One qubit and two modes with anisotropic and transverse coupling

With Pauli matrices X, Y, Z and untruncated oscillators a and b, in units of a's quantum,
H = 0.5Z + a†a + 0.5b†b + [(0.6X + 0.3iY)a† + h.c.] + 0.6X(b + b†).
Bound the ground energy E from below, by sums of squares and by constraints on the ground state's moments.

Bounds are rounded outwards (lower ones down, upper ones up). Gaps and percentages come from the printed numbers, unless stated otherwise.

H is real and commutes with Z(−1)^(a†a + b†b). A Ritz state with up to 16 quanta gives E ≤ −1.229527, which is S ≈ 0.730 below the uncoupled level at −0.500. Dropping the squares A†A with A = 0.6X + 0.3iY + a and 0.5A†A with A = 1.2X + b leaves −1.17 + 0.86Z, so E ≥ −2.0300, a gap of 1.1 S.

Any other squares A†A may be dropped too, if what remains acts on the qubit alone. Letting A combine a, a†, b, b† and qubit operators of the same symmetry gives −1.4387, closing 74% of that gap. Further terms in A, the best pair first:
Zb and Zb†: −1.3074, 90% closed (in their place, the pair with Za would reach about −1.3241).
Za and Za†: −1.2823, 93% closed.

Pruned and rounded, such a certificate is H = R + Σ Qᵢⱼvᵢ†vⱼ, with Q positive semidefinite and given by its lower triangle:
v = (X, iY, a, b, b†, Za, Za†, Zb, Zb†),
Q = [0.782; −0.275, 0.405; 0.236, 0.052, 0.446; 0.389, −0.153, −0.009, 0.296; 0.116, −0.042, 0.006, 0.034, 0.043; 0.066, 0.256, 0, 0.026, 0.046, 0.495; −0.182, 0.108, 0, −0.09, −0.041, 0, 0.059; 0.06, 0.05, 0.015, 0.025, 0.026, −0.019, −0.017, 0.134; −0.051, 0.045, 0.044, −0.026, −0.025, 0.011, 0.028, −0.034, 0.027].
Expanding reproduces H's terms with oscillators, for example:
Xa: 0.236 + 0.256 + 0.108 = 0.6
iYa: −0.066 − 0.182 − 0.052 = −0.3
Xb: 0.389 + 0.116 + 0.05 + 0.045 = 0.6
a†a: 0.446 + 0.495 + 0.059 = 1
b†b: 0.296 + 0.043 + 0.134 + 0.027 = 0.5
iYb: −0.06 − 0.051 + 0.153 − 0.042 = 0
ab: 0.006 + 0.011 − 0.017 = 0
b†a: −0.009 − 0.019 + 0.028 = 0
b²: 0.034 − 0.034 = 0
Zab: 0.044 − 0.09 + 0.046 = 0
What remains is R = −1.316, so E ≥ −1.316. This short version closes 89% of the first gap.

Allowing every A that is linear in the oscillators is the same as minimizing ⟨H⟩ over moments of degree 2 with all ⟨A†A⟩ ≥ 0, and gives −1.2823. An eigenstate also has ⟨[H, O]⟩ = 0, which that optimum violates. Of the most violated cases, these four gain most, with shares from unrounded bounds:
[H, Xb] = −0.6 − 0.5Xb + iYb − 0.6(Zab − Za†b) has the mean 0.13. Imposed alone, it closes 36% of what is left.
[H, Xa] = −0.6 + 0.3Z − Xa + iYa − 0.6(Za² − Za†a) has the mean 0.094. Imposed alone, it closes 7.4% of what is left.
[H, iYb] = −0.6Z + Xb − 0.5iYb − 1.2(Zab + Za†b + Zb² + Zb†b) has the mean 0.15. Imposed alone, it closes 1.7% of what is left.
[H, iYa] = 0.3 − 0.6Z + Xa − iYa − 1.2(Za² + Za†a + Zab + Zb†a) has the mean 0.074. Imposed alone, it closes under 1% of what is left.
A ground state has ⟨O†[H, O]⟩ ≥ 0 as well, since O cannot lower its energy. The cases that limit the fourth moments are
O = a²: ⟨1.2Xa†²a + 0.6iYa†²a + 2a†²a²⟩ ≤ 0.
O = ab: ⟨0.6(Xa†b†a + Xa†b†b) + 0.3iYa†b†b + 1.5a†b†ab⟩ ≤ 0.
O = b²: ⟨1.2Xb†²b + b†²b²⟩ ≤ 0.

In the table O runs over the products whose commutator fits the degree, and ⟨Oᵢ†[H, Oⱼ]⟩ is a positive matrix.
constraints | moments | lower bound | gap/S | time
degree 2: squares | 17 | −1.2823 | 0.072 | 10 ms
and [H, O] | 17 | −1.2406 | 0.015 | 10 ms
and O†[H, O] | 17 | −1.2406 | 0.015 | 20 ms
degree 4: squares alone | 75 | −1.2823 | 0.072 | 50 ms
and O†[H, O] for O = a², ab, b² | 75 | −1.2388 | 0.013 | 40 ms
and [H, O] | 75 | −1.2313 | 0.0024 | 40 ms
and O†[H, O] | 75 | −1.229564 | 5.1e-5 | 90 ms
Squares of degree 4 alone gain nothing, as their quartic terms cannot cancel. The solver's residuals are bounded with the ground state's ‖aᵏψ‖ ≤ 0.9ᵏ and ‖bᵏψ‖ ≤ 1.2ᵏ, which follow from taking those powers for O. Maximizing ⟨H⟩ under the last row's constraints gives E ≤ −1.216 with no trial state.

With ⟨H⟩ held below the Ritz bound, the sixth row encloses these moments of the equal mixture of ground states:
moment | first row's optimum (uncertified) | proved
⟨Z⟩ | −0.378 | [−0.41, −0.37]
⟨Xa⟩ | −0.559 | [−0.53, −0.51]
⟨iYa⟩ | 0.159 | [0.14, 0.16]
⟨Xb⟩ | −0.961 | [−0.89, −0.84]
⟨a²⟩ | 0.288 | [0.259, 0.270]
⟨a†a⟩ | 0.321 | [0.27, 0.29]
⟨b†b⟩ | 1.012 | [0.84, 0.91]